An electron and a repulsive charge in a hard sphere with a square-planar field and a magnetic field

In atomic units and without spin, H = ½(p + A)² + 1/r + 0.2(x⁴ − 6x²y² + y⁴), with A = 2(−y, x, 0), in the continuum ball r < 2, with ψ = 0 at its wall. Enclose E, the lowest level with L_z ≡ 0 mod 4 and odd parity in z. Levels are counted within that sector.

Bounds are rounded outwards (lower ones and floors down, upper ones up). Gaps come from the printed numbers.

Split off U = 0.2(x⁴ − 6x²y² + y⁴) + 2(x² + y²), which is at least −3.2 in the ball. The rest, including 2L_z, separates, and local energies bound its first levels:
level | orbital (m) | at least | with U = −3.2
1 | 2p (0) | 3.430 | 0.230
2 | 6h (−4) | 3.634 | 0.434
3 | 4f (0) | 6.858 | 3.658
4 | 3p (0) | 8.619 | 5.419

Try f = r(2 − r)Y(1, 0), where Y(ℓ, m) are normalized spherical harmonics with Condon–Shortley signs.
  (x⁴ − 6x²y² + y⁴)Y(1, 0) = r⁴[(4√2310/1155)Y(5, 4) + (4√2310/1155)Y(5, −4)], and ⟨r⁴⟩ = 112/33.
  (x² + y²)Y(1, 0) = r²[(2/5)Y(1, 0) − (2√21/35)Y(3, 0)], and ⟨r²⟩ = 5/3.
With ⟨½p²⟩ = 21/8 and ⟨1/r⟩ = 7/8, E ≤ 2.625 + 0.875 + 4/3 ≤ 4.834, and the variance is 3.786. Temple's bound E ≥ ⟨H⟩ − variance/(ρ − ⟨H⟩) needs a floor ρ under level 2 but above ⟨H⟩, and 0.434 is too low.

To raise it, replace U by sU − 3.2(1 − s), so that every level rises with s. A floor ρ for one level then stays valid at larger s. There, each negative root of (H − ρ)v = μ(H − ρ)²v in a basis gives a floor ρ + 1/μ for one of the levels below (Lehmann). With 144 polynomials, and each s chosen beforehand from their Ritz values:
s | floor used | new floors, from level 1 | seconds, given the matrices
0.3 | 5.419 for level 4 | 1.542, 2.408, 5.172 | 0.01
0.7 | 5.172 for level 3 | 3.229, 4.980 | 0.01
With ρ = 4.980 as the floor for level 2, the single function f gives about 4.8333 − 3.786/0.1467, so E ≥ −21. Four orthogonal functions, each normalized, do better:
function | row of H | row of H² | coefficient
r(2 − r)Y(1, 0) | 4.833, 1.007, −0.965, 0 | 27.147, 23.110, −15.324, −5.131 | 20
r(2 − r)(r − 5/4)Y(1, 0) | 1.007, 10.565, −0.747, −0.718 | 23.110, 149.894, −19.799, −28.179 | −3
r³(2 − r)Y(3, 0) | −0.965, −0.747, 9.819, 3.403 | −15.324, −19.799, 127.031, 165.299 | 4
r³(2 − r)(r − 3/2)Y(3, 0) | 0, −0.718, 3.403, 19.560 | −5.131, −28.179, 165.299, 655.509 | −1
That mixture has ⟨H⟩ ≈ 1916.105/426 ≈ 4.498, ⟨H²⟩ ≈ 8859.761/426 ≈ 20.798 and variance 0.566, so 3.3 ≤ E ≤ 4.5.

Lehmann's lower bound is Temple's for the best mixture. Here it and Ritz's upper bound use polynomials in r, x, y and z that vanish at the wall, and Δ ≈ 2.41 is the distance to level 2.
degree | functions | Lehmann from 4.980 | Ritz | gap/Δ | seconds, given the matrices
2 | 1 | −21 | 5 | 11 | 0.005
3 | 2 | 0.8 | 4.7 | 1.6 | 0.005
4 | 4 | 3.1 | 4.6 | 0.62 | 0.004
5 | 6 | 4.34 | 4.47 | 0.054 | 0.004
6 | 11 | 4.384 | 4.463 | 0.033 | 0.007
8 | 24 | 4.4563 | 4.4597 | 0.0014 | 0.007
10 | 45 | 4.45932 | 4.45958 | 1.1e-4 | 0.007
12 | 76 | 4.4595558 | 4.4595636 | 3.2e-6 | 0.01
15 | 144 | 4.45956323 | 4.45956346 | 9.5e-8 | 0.02
The first floor, 0.434, is below E itself.

The best function has ⟨x⁴ − 6x²y² + y⁴⟩ ≈ −0.0261 (f has 0) and ⟨x² + y²⟩ ≈ 0.431 (f has 0.667), and its largest weights are 0.9600 on Y(1, 0), 0.0385 on Y(3, 0), 9.1e-4 on Y(5, −4), 5.0e-4 on Y(5, 0) and 1.8e-5 on Y(7, −4) (uncertified).

Scaling the applied fields:
factor | steps in s | level 2's floor before | after | lower | upper
0.1 | 0 | 6.538 | 6.538 | 3.44296 | 3.44297
0.3 | 1 | 5.898 | 7.027 | 3.54129 | 3.54130
0.7 | 1 | 3.794 | 7.565 | 3.98430 | 3.98432
1 | 2 | 0.434 | 4.980 | 4.45956 | 4.45957
At factor 1.3 no bound was found.